Stability against breakup of charges (−1, +3, −1, −1) of masses (3, 1, 1, 1) in a plane

Four point charges move in a continuous plane, with H = Σ pᵢ²/2mᵢ + Σᵢ<ⱼ qᵢqⱼ/rᵢⱼ and ħ = 1. Particles 1 to 4 have charges −1, +3, −1, −1 and masses 3, 1, 1, 1. E is the bottom of the spectrum, at zero total momentum, with identical particles symmetric in space. Labels such as 12 name groups of particles. Is there a bound state, and by how much?

All bounds are rounded outwards (lower ones down, upper ones up). Percentages come from the printed numbers and, except the first trial function's, are rounded down.

By the HVZ theorem the continuum starts at the lowest breakup into two fragments. A trial energy proves binding only against lower bounds on those. A fragment with no attraction counts as 0, and a pair with attraction −g/r and ν = 1/mᵢ + 1/mⱼ has −2g²/ν. Triples are bounded below by a verified local energy (Barta) or by their pairs. Upper bounds come from Gaussians or from their own breakups. Rounded outwards:
12: g = 3, ν = 4/3, energy −13.5
23, 24: g = 3, ν = 2, energy −9
123, 124: [−19.5669, −19.4987], at least 44% below its pair 12
234: [−15.1788, −15.1372], at least 68% below its pair 23

The breakups, up to symmetry, are:
fragments | their charges | energy
123 + 4 | +1, −1 | [−19.5669, −19.4987]
234 + 1 | +1, −1 | [−15.1788, −15.1372]
12 + 34 | +2, −2 | −13.5
13 + 24 | −2, +2 | −9
134 + 2 | −3, +3 | 0
The lowest is 123 + 4. If the lowest breakup has oppositely charged fragments, their 1/r tail binds them. Here every breakup is of that type. So the system is bound whatever a trial function gives.

A first trial function is exp(−Σ aᵢⱼrᵢⱼ²), with a₁₂ = 7.3, a₂₃ = a₂₄ = 1.4 and the rest zero. Its kinetic energy is Σaν ≈ (7.3 × 4/3 + 2 × 1.4 × 2) ≈ 15.33. Each ⟨1/r⟩ is √(2π/Ω), where Ω is the pair's resistance in a network of conductances aᵢⱼ: Ω₁₂ = 0.1370, Ω₁₃ = Ω₁₄ = 0.8513, Ω₂₃ = Ω₂₄ = 0.7143, Ω₃₄ = 1.429. The potential energy is −3 × 6.772 + 2 × 2.717 − 6 × 2.966 + 2.097 ≈ −30.58. The total, about −15.25, is 22% short of −19.5669.

Sums of such Gaussians, symmetrized and with every aᵢⱼ locally optimized as a random search adds terms, under a growing cap on their widths, give in ball arithmetic the upper bounds U. Margins are relative, and rounded down.
Gaussians | U | margin below −19.5669 | below −19.4987 (no proof) | seconds
1 | −17.48 | −10.7% | −10.4% | 0.01
3 | −21.19 | 8.29% | 8.67% | 0.06
8 | −22.25 | 13.7% | 14.1% | 0.2
20 | −22.5064 | 15.0% | 15.4% | 0.8
60 | −22.5505 | 15.2% | 15.6% | 2.3
200 | −22.5539 | 15.2% | 15.6% | 8.9

U first passes −19.5669 with three Gaussians. The system is bound, by at least 2.98. A separate splitting of H into triples gives E ≥ −23.436, so the binding energy is at most 3.94.

In the last trial state (⟨1/r⟩ is rounded so as to raise the energy, and ⟨r⟩ is uncertified):
pairs | qᵢqⱼ | ⟨1/r⟩ | ⟨r⟩ | ⟨r⟩ of the pair alone
12 | −3 | 8.6962 | 0.232 | 0.222
13, 14 | +1 | 3.7134 | 0.462 | –
23, 24 | −3 | 4.8562 | 0.429 | 0.333
34 | +1 | 2.6915 | 0.615 | –